Extended Bose–Hubbard model on the cross-linked ladder at filling 1/2

Each site of the infinite cross-linked ladder (two legs, with both diagonals in every square) holds any number of bosons, n = b†b. A site has 2 leg bonds, 1 rung bond and 2 diagonal bonds.
H = −Σ_leg K_ij − 3 Σ_rung K_ij − 2 Σ_diagonal K_ij + 8 Σ_leg n_i n_j + 24 Σ_rung n_i n_j + 16 Σ_diagonal n_i n_j + Σ u_i, with K_ij = b_i†b_j + h.c. and u = 30n(n − 1).
Bound e, the lowest energy per site at mean density ⟨n⟩ = 1/2.

Bounds and percentage ranges are rounded outwards (lower ends down, upper ends up). Gaps and other percentages come from the printed numbers.

Anderson's bound writes H as a sum of overlapping cluster Hamiltonians h, each at least its lowest level. Single bonds need no chemical potential here. Each h conserves N = Σ n, so small N can be diagonalized (levels at or near the minimum are rounded down, to certified floors). For the tail of large N, h is bounded by a sum of one-site floors, since ±K_ij ≤ n_i + n_j, and n_i n_j ≥ 0.
A leg bond has h = −K₁₂ + 8n₁n₂ + (1/9)(u₁ + u₂). On |1, 1⟩, |2, 0⟩ (symmetrized) it is [8, −2; −2, 20/3]. For N = 0…2 the lowest levels are 0, −1.0001, 5.225. For whole n the floor is (10/3)n² − (13/3)n ≥ 5n − 6 on each end, so h ≥ 5N − 12, which is at least 3 from N = 3 on.
A rung bond has 3 times the h of a leg bond.
A diagonal bond has 2 times the h of a leg bond.
So e ≥ −1.0001 + 1/2 × (−3.0003) − 2.0002 ≥ −4.501.

For the star of bonds around a site, let h be 0.34u − 17.33n at the centre, plus the mean of 0.1u − 3.17n − K + 8n n_centre over its 2 leg neighbours, plus 0.23u − 5.88n − 1.5K + 12n n_centre for its rung neighbour, plus the mean of 0.33u − 8.3n − 2K + 16n n_centre over its 2 diagonal neighbours. For N = 0…8 the lowest levels are 0, −17.699, −17.224, −15.081, −16.295, −17.7136, −16.266, −14.775, −10.381, and none is below −5.907 from there to N = 14. For whole n the floor is 10.2n² − 32.03n ≥ 8n − 39.26 on the centre, 1.5n² − 3.585n ≥ 8n − 22.34 on each of 2 tips, 6.9n² − 14.28n ≥ 8n − 16.96 on one tip and 4.95n² − 10.1n ≥ 8n − 16.4 on each of 2 tips, so h ≥ 8N − 133.7, which is at least −13.7 from N = 15 on. The stars add up to H with u replaced by u − 34.68n, so e ≥ 17.34 − 17.7136 ≥ −0.374.

Trial states bound e from above. The best Gutzwiller product of one-site states that was found has n = 1 on 1 of 2 sites, and n = 0 on 1 of 2 sites. On-site energy 0, neighbours' interaction 4 and hopping 0 give, allowing 0.001 for rounding errors, e ≤ 4.001. Products of clusters of 2 sites, holding all the rung bonds, give 3.719. Matrix-product states of bond dimension 2, 4, 8 and 12 give 3.571, 3.323, 3.270 and 3.265.

In the table, a cluster's bonds first have equal weights within a class, each with its share of its ends. Then each u, n, K_ij and n_i n_j gets its own weight. The chemical potential is optimized for every entry. Sectors up to the listed N (lower for a row's smaller clusters) are certified one by one, on symmetric states, which hold the lowest level by Perron–Frobenius. A double star is a bond and every bond that touches it. A star's rim is the bonds among its tips. 'With all neighbours' adds every adjacent site, and all bonds among them. A 4-clique is four mutually bonded sites, and also counts as two triangles on one bond. An asterisk means that the tail's floor is reached, so a higher N could do better. Gaps from the reweighted bounds to 3.265 are relative to T = 2.10, the size of the hopping energy in the matrix-product state.
clusters | sites | N ≤ | states in the largest sector | e ≥ (equal) | e ≥ (reweighted) | gap | seconds
bonds | 2, 2, 2 | 24 | 13 | −4.501 | −4.501 | 370% | 0.3
triangles | 3 | 6 | 28 | 1.694 | 1.707 | 74% | 0.2
4-cliques | 4 | 6 | 24 | 1.837 | 1.837 | 68% | 0.04
two triangles on one bond | 4, 4, 4 | 8 | 95 | 1.806 | 2.461 | 38% | 0.8
stars | 6 | 18 | 10516 | −0.368 | −0.367 | 173% | 5
stars with their rims | 6 | 18 | 8536 | 2.695 | 2.990 | 13% | 3
double stars | 8, 6, 8 | 14 | 58200 | 0.589* | 2.794* | 22% | 47
triangles with all neighbours | 8 | 17 | 86526 | 2.879 | 3.130* | 6.4% | 34
bonds with all neighbours | 8, 6 | 17 | 86526 | 2.804 | 3.129* | 6.5% | 35

For the triangles with all neighbours, leaving the weights of n, of u or of the bonds unoptimized gives 3.073, 3.072 or 2.879. With all weights free, also making equivalent sites agree on every P(n) up to n = 4 gives 3.134. Thus 3.134 ≤ e ≤ 3.265, and the Gutzwiller bound is too high by 35% to 42% of T.

With the hopping scaled by s, using reweighted two triangles on one bond:
s | e ≥ | Gutzwiller e ≤ | its largest |⟨b⟩|
1/4 | 3.940 | 4.001 | 0
1/2 | 3.753 | 4.001 | 0
3/4 | 3.385 | 4.001 | 0
5/4 | 1.470 | 4.001 | 0
3/2 | 0.455 | 4.001 | 0
2 | −1.625 | 3.137 | 0.63
As e is concave in s, the true hopping energy at s = 1 is at least (−1.625 − 3.265)/1 = −4.89 and at most (3.265 − 3.753)/0.5 = −0.976.